Testing a trial state with one node for a cubic potential on the line

(a) A particle on the line has H = −d²/dx² + V with V = |x|³/4 + x²/2 − |x|/4 (ħ²/2m = 1). E₀ < E₁ < … are its levels among odd states. Writing ψ = xf(|x|) makes f a radial function in 3 dimensions, with ∇²f = f″ + 2f′/x and weight x². Below, x stands for |x|. The state f = (x − 5/4)φ with φ = x e^(−2x) has as many nodes as the eigenfunction of E₁, and mean energy C. Prove or refute the claim E₁ ≤ C.
(b) As in (a), with V = |x|³/4 + 9x² − |x|/4, f = (x − 2/3)φ and φ = x e^(−4x).

Bounds are rounded outwards (lower ones down, upper ones up), and C is rounded towards E₁. Gaps and percentages come from the rounded numbers as printed.

(a) The variational principle covers the trial state only if it is orthogonal to the exact lowest state. Here f′/φ = −2x + 9/2 − 5/(4x). Averaging over the normalized φ², ⟨xⁿ⁺¹⟩/⟨xⁿ⟩ = (n + 5)/4, so ⟨1/x²⟩ = 4/3, ⟨1/x⟩ = 1, ⟨x⟩ = 5/4, ⟨x²⟩ = 15/8, ⟨x³⟩ = 105/32, ⟨x⁴⟩ = 105/16 and ⟨x⁵⟩ = 945/64. Then
  norm = ⟨x² − 5x/2 + 25/16⟩ = 15/8 − 25/8 + 25/16 = 5/16
  kinetic = ⟨4x² − 18x + 101/4 − 45/(4x) + 25/(16x²)⟩ = 15/2 − 45/2 + 101/4 − 45/4 + 25/12 = 13/12
  potential = ⟨x⁵/4 − x⁴/8 − 71x³/64 + 45x²/32 − 25x/64⟩ = 945/256 − 105/128 − 7455/2048 + 675/256 − 125/256 = 2825/2048
so C = (13/12 + 2825/2048)/(5/16) = 15131/1920 > 7.88.

The harmonic potential V₀ = 121x²/100 has levels eₙ = (11/10)(4n + 3). Since
  V − V₀ + 27/20 = x³/4 − 71x²/100 − x/4 + 27/20 = (x − 2)²(x/4 + 7/80) + (81/400)(x − 20/9)² ≥ 0
min–max gives E₁ ≥ 77/10 − 27/20 = 127/20.

A second Ritz value is always an upper bound. Take φ = x² e^(−3x) and the orthogonal χ = (x − 7/6)φ. Matrix elements are taken as (g, Hh) = ∫(g′h′ + Vgh). Averaging over the normalized φ², ⟨xⁿ⁺¹⟩/⟨xⁿ⟩ = (n + 7)/6, so ⟨1/x²⟩ = 6/5, ⟨1/x⟩ = 1, ⟨x⟩ = 7/6, ⟨x²⟩ = 14/9, ⟨x³⟩ = 7/3, ⟨x⁴⟩ = 35/9 and ⟨x⁵⟩ = 385/54. Then
  (φ, Hφ) = ⟨x³/4 + x²/2 − x/4 + 9 − 12/x + 4/x²⟩ = 7/12 + 7/9 − 7/24 + 9 − 12 + 24/5 = 1033/360
  (φ, Hχ) = ⟨x⁴/4 + 5x³/24 − 5x²/6 + 223x/24 − 51/2 + 20/x − 14/(3x²)⟩ = 35/36 + 35/72 − 35/27 + 1561/144 − 51/2 + 20 − 28/5 = −211/2160
  (χ, Hχ) = ⟨x⁵/4 − x⁴/12 − 155x³/144 + 739x²/72 − 5665x/144 + 225/4 − 91/(3x) + 49/(9x²)⟩ = 385/216 − 35/108 − 1085/432 + 5173/324 − 39655/864 + 225/4 − 91/3 + 98/15 = 18997/12960
  ‖χ‖² = ⟨x² − 7x/3 + 49/36⟩ = 14/9 − 49/18 + 49/36 = 7/36
The Ritz values solve (E − 1033/360)(E − 18997/2520) = 44521/907200, so E₀ ≤ 6557/1260 − √((1961/840)² + 44521/907200) < 2.86 and E₁ ≤ 6557/1260 + √((1961/840)² + 44521/907200) < 7.55. That is less than C, so the claim is true here.

So 6.35 ≤ E₁ ≤ 7.55, a gap of 28% of the spacing E₁ − E₀ (4.23). Numerically (uncertified) E₁ ≈ 6.756. On the same scale the lower bound misses it by 9.6%, and the upper by 19%.

(b) Here f′/φ = −4x + 14/3 − 2/(3x). Averaging over the normalized φ², ⟨xⁿ⁺¹⟩/⟨xⁿ⟩ = (n + 5)/8, so ⟨1/x²⟩ = 16/3, ⟨1/x⟩ = 2, ⟨x⟩ = 5/8, ⟨x²⟩ = 15/32, ⟨x³⟩ = 105/256, ⟨x⁴⟩ = 105/256 and ⟨x⁵⟩ = 945/2048. Then
  norm = ⟨x² − 4x/3 + 4/9⟩ = 15/32 − 5/6 + 4/9 = 23/288
  kinetic = ⟨16x² − 112x/3 + 244/9 − 56/(9x) + 4/(9x²)⟩ = 15/2 − 70/3 + 244/9 − 112/9 + 64/27 = 65/54
  potential = ⟨x⁵/4 + 26x⁴/3 − 437x³/36 + 13x²/3 − x/9⟩ = 945/8192 + 455/128 − 15295/3072 + 65/32 − 5/72 = 48145/73728
so C = (65/54 + 48145/73728)/(23/288) > 23.24.

The harmonic potential V₀ = 3721x²/400 has levels eₙ = (61/20)(4n + 3). Since
  V − V₀ + 8/25 = x³/4 − 121x²/400 − x/4 + 8/25 = (x − 1)²(x/4 + 1/25) + (63/400)(x − 4/3)² ≥ 0
min–max gives E₁ ≥ 427/20 − 8/25 = 2103/100.

Take φ = x² e^(−5x) and the orthogonal χ = (x − 7/10)φ. Averaging over the normalized φ², ⟨xⁿ⁺¹⟩/⟨xⁿ⟩ = (n + 7)/10, so ⟨1/x²⟩ = 10/3, ⟨1/x⟩ = 5/3, ⟨x⟩ = 7/10, ⟨x²⟩ = 14/25, ⟨x³⟩ = 63/125, ⟨x⁴⟩ = 63/125 and ⟨x⁵⟩ = 693/1250. Then
  (φ, Hφ) = ⟨x³/4 + 9x² − x/4 + 25 − 20/x + 4/x²⟩ = 63/500 + 126/25 − 7/40 + 25 − 100/3 + 40/3 = 9991/1000
  (φ, Hχ) = ⟨x⁴/4 + 353x³/40 − 131x²/20 + 1007x/40 − 85/2 + 20/x − 14/(5x²)⟩ = 63/500 + 22239/5000 − 917/250 + 7049/400 − 85/2 + 100/3 − 28/3 = 283/10000
  (χ, Hχ) = ⟨x⁵/4 + 173x⁴/20 − 5091x³/400 + 744x²/25 − 26049x/400 + 225/4 − 91/(5x) + 49/(25x²)⟩ = 693/5000 + 10899/2500 − 320733/50000 + 10416/625 − 182343/4000 + 225/4 − 91/3 + 98/15 = 161339/100000
  ‖χ‖² = ⟨x² − 7x/5 + 49/100⟩ = 14/25 − 49/50 + 49/100 = 7/100
The Ritz values solve (E − 9991/1000)(E − 161339/7000) = 80089/7000000, so E₀ ≤ 57819/3500 − √((45701/7000)² + 80089/7000000) < 10.00 and E₁ ≤ 57819/3500 + √((45701/7000)² + 80089/7000000) < 23.05. That is less than C, so the claim is true here.

So 21.03 ≤ E₁ ≤ 23.05, a gap of 17% of the spacing E₁ − E₀ (12.2). Numerically (uncertified) E₁ ≈ 21.131. On the same scale the lower bound misses it by 0.83%, and the upper by 16%.